Consistent marginals for the spin-(1, 3/2) Heisenberg ladder with staggered dimerization

Each cell n ∈ ℤ has spins aₙ and bₙ of lengths 1 and 3/2 (ħ = 1), and

H = Σₙ [bₙ·aₙ₊₁ + 2 aₙ·bₙ₊₁ + 0.75 aₙ·bₙ].

Bound the ground-state energy per cell, e, by requiring a cluster's density matrix to look translation invariant.

Gaps and percentages come from the printed, rounded numbers, unless stated otherwise.

On the consecutive sites b₁, a₂, b₂, a₃, b₃ (written b₁…b₃), sharing each term equally among its copies gives

K = (1/2) (b₁·a₂ + b₂·a₃) + 2 a₂·b₃ + (3/8) (a₂·b₂ + a₃·b₃),

whose translates add up to H. The lowest sectors of K begin at −6.657 for total spin ½ (15 multiplets), −7.049 for 3/2 (24) and −7.4912 for 5/2 (24). So e ≥ −7.492 (bounds are verified and rounded outwards). Averaged over translations, the true state has the same reduced density matrix (marginal) on b₁a₂b₂ and b₂a₃b₃, and minimizing ⟨K⟩ under that condition raises the bound to −7.072. To see what matters, each row below requires one more operator to have the same mean on all its copies in the cluster. Each was picked for its gain and simplicity, from up to 13 tried at that step.

operator | copies' means in the previous optimal density matrix | e ≥ | part of the full gain so far | lost if only this row is dropped (from unrounded values)
bₙ·aₙ₊₁ | −1.31, −2.19 | −7.273 | 52% | 88%
aₙ·bₙ | −1.30, −1.98 | −7.101 | 93% | 36%
bₙ·bₙ₊₁ | 2.24, 2.14 | −7.072 | 100% | 7%

The multipliers of these conditions add terms that cancel between translates. Rounded, they give the certificate

K′ = b₁·a₂ + 2 a₂·b₃ + 0.75 a₂·b₂ + 0.25 b₁·b₂ − 0.25 b₂·b₃.

The cluster also holds a₃, which this operator leaves free but the sectors count. The lowest sectors of K′ begin at −7.0774 for total spin 5/2, −7.0774 for 7/2 and −7.0774 for 9/2. So e ≥ −7.078. The last row's −7.072 uses the multipliers before rounding, in a separate certificate.

Matrix-product states of bond dimension χ give e ≤ −6.190 (χ = 2), −6.734 (χ = 4), −6.841 (χ = 8), −6.861 (χ = 16) and −6.862 (χ = 32). The best product state found has −5.625, so the correlation energy is about 1.237. The table's three lower bounds impose no condition, equal means for the terms of H, and equal marginals. The gap from the third to −6.862 is given relative to the correlation energy.

best cluster tried of each length | states | no condition | terms of H | marginals | gap | time
a₁…b₂ | 144 | −8.132 | −8.111 | −8.111 | 101% | 0.07 s
b₁…b₃ | 576 | −7.492 | −7.101 | −7.072 | 17% | 0.2 s
a₁…b₃ | 1728 | −7.388 | −7.075 | −7.060 | 16% | 0.3 s
b₁…b₄ | 6912 | −7.202 | −7.044 | −6.979 | 9.5% | 3 s

Hence −6.979 ≤ e ≤ −6.862. The lower bound comes from the marginals on b₁…b₄, by a separate certificate that is not printed. On b₁…b₄, operators outside H close 36% of the gap left at −7.044.

uncertified mean | optimum on 5 spins | on 7 | trial state
bₙ·aₙ₊₁ | −1.652 | −1.669 | −1.558
aₙ·bₙ₊₁ | −2.128 | −2.102 | −2.091
aₙ·bₙ | −1.552 | −1.473 | −1.496
bₙ·bₙ₊₁ | 2.155 | 2.012 | 1.987

The optimum has entropy 3.29 bits on b₁…b₃ but 3.50 on b₁a₂b₂, a drop that no translation-invariant state can have. On b₁…b₄ the drop is 0.40 bits.

With coefficient g on O = aₙ·bₙ, equal marginals within a₁…b₃ and freshly optimized trial states with χ ≤ 16 give:

g | e ≥ | e ≤ | product state | gap | ⟨O⟩ at the optimum | in the trial state
0.375 | −6.510 | −6.344 | −5.063 | 13% | −1.311 | −1.233
0.75 | −7.060 | −6.861 | −5.625 | 16% | −1.573 | −1.498
1.125 | −7.676 | −7.456 | −6.188 | 17% | −1.703 | −1.668
1.5 | −8.334 | −8.105 | −6.750 | 17% | −1.805 | −1.789
2.25 | −9.747 | −9.515 | −7.875 | 14% | −1.953 | −1.956